Building a superpotential for a rounded exponential well, one function at a time

In the continuum in three dimensions, H = −∇² + V(r) (ħ = 1, mass ½), with V(r) = −(1 + r)e^(−r). Bound the lowest level E with ℓ = 0 by factorizing H. Errors are relative to the binding energy.

Bounds are rounded outwards (lower ones down, upper ones up). Errors come from the printed numbers, unless stated otherwise.

For ℓ = 0 and any φ(r), let A = d/dr − 1/r + φ. On reduced radial functions H = A†A + L, where L = V + φ′ + 2φ/r − φ², so E ≥ inf L (Barta), as A†A ≥ 0. If the solution of Au = 0 has a finite norm and energy, it gives the upper bound ⟨L⟩. Maximizing inf L is a convex problem. Of 27 candidate terms, each step adds the one that does best and can be rounded and proved in interval arithmetic, with near ties going to the shorter formula. A few of the others, picked by rank, are compared with it, using unrounded and uncertified optima. The tables give each step's bounds, L at a few radii, and the time to round and prove the lower bound. Errors are measured from the middle of the node count's interval.

1. Alone, r e^(−0.2r) leaves an error of 94%. Using r/√(1 + r²) instead would make it 1.1 times as large, and using r/(4 + r²) instead would make it 1.2 times as large. With φ = 0.296r e^(−0.2r), L = 0.888e^(−0.2r) − 0.0592r e^(−0.2r) − 0.087616r²e^(−0.4r) − e^(−r) − r e^(−r) ≥ −0.1526, tightest at r ≈ 0.40 and 7.1.
2. Adding r e^(−0.5r) removes 92% of the error. That gain would be 96% as large with r/(4 + r²), 64% with r/√(1 + r²) and 38% with 1/r. With φ = 0.2r e^(−0.2r) + 0.19r e^(−0.5r), L = 0.6e^(−0.2r) − 0.04r e^(−0.2r) − 0.04r²e^(−0.4r) + 0.57e^(−0.5r) − 0.095r e^(−0.5r) − 0.076r²e^(−0.7r) − e^(−r) − r e^(−r) − 0.0361r²e^(−r) ≥ −0.0846, tightest at r ≈ 1.8 and 5.4.
3. Adding r/(1 + r²) removes 48% of the error. That gain would be 88% as large with r e^(−r²), under 1% with 1/√r and under 1% with a constant. With φ = 0.19r e^(−0.2r) + 0.235r e^(−0.5r) − 0.067r/(1 + r²), φ′ = 0.038(5 − r)e^(−0.2r) + 0.1175(2 − r)e^(−0.5r) + 0.067(1 + r)(r − 1)/(1 + r²)² and L ≥ −0.0817, tightest at r ≈ 1.6 and 4.4.
4. Adding r/√(25 + r²) removes 74% of the error. That gain would be 81% as large with r e^(−0.1r). With φ = 0.075r e^(−0.2r) + 0.32r e^(−0.5r) − 0.0926r/(1 + r²) + 0.2811r/√(25 + r²), φ′ = 0.015(5 − r)e^(−0.2r) + 0.16(2 − r)e^(−0.5r) + 0.0926(1 + r)(r − 1)/(1 + r²)² + 7.0275/(25 + r²)^(3/2) and L ≥ −0.07937, tightest at r ≈ 0.71, 2.4 and 5.5.

A validated node count gives −0.0785683 < E < −0.0785682.
step | lower | error | upper | error | L(0.5) | L(1.6) | L(3.1) | L(5.4) | L(10) | time
1 | −0.1526 | 94% | u ∉ L² | – | −0.1510 | −0.0672 | −0.0494 | −0.1305 | −0.1209 | 9 ms
2 | −0.0846 | 7.7% | u ∉ L² | – | −0.0051 | −0.0840 | −0.0804 | −0.0845 | −0.0563 | 20 ms
3 | −0.0817 | 4.0% | u ∉ L² | – | −0.0700 | −0.0816 | −0.0808 | −0.0805 | −0.0496 | 50 ms
4 | −0.07937 | 1.0% | −0.078556 | 0.016% | −0.07533 | −0.07811 | −0.07906 | −0.07936 | −0.07374 | 80 ms

Refitting without one term multiplies the final unrounded error by 26 (r e^(−0.2r)), 20 (r e^(−0.5r)), 7.5 (r/(1 + r²)) and 3.9 (r/√(25 + r²)). At step 3 the dual optimum (uncertified), the lowest-energy distribution that these terms can't rule out, puts probabilities 0.085, 0.283 and 0.632 at r ≈ 0.977, 1.67 and 4.28. Its ⟨r⟩ ≈ 3.26 and ⟨V⟩ ≈ −0.252 compare with the true 3.50 and −0.254.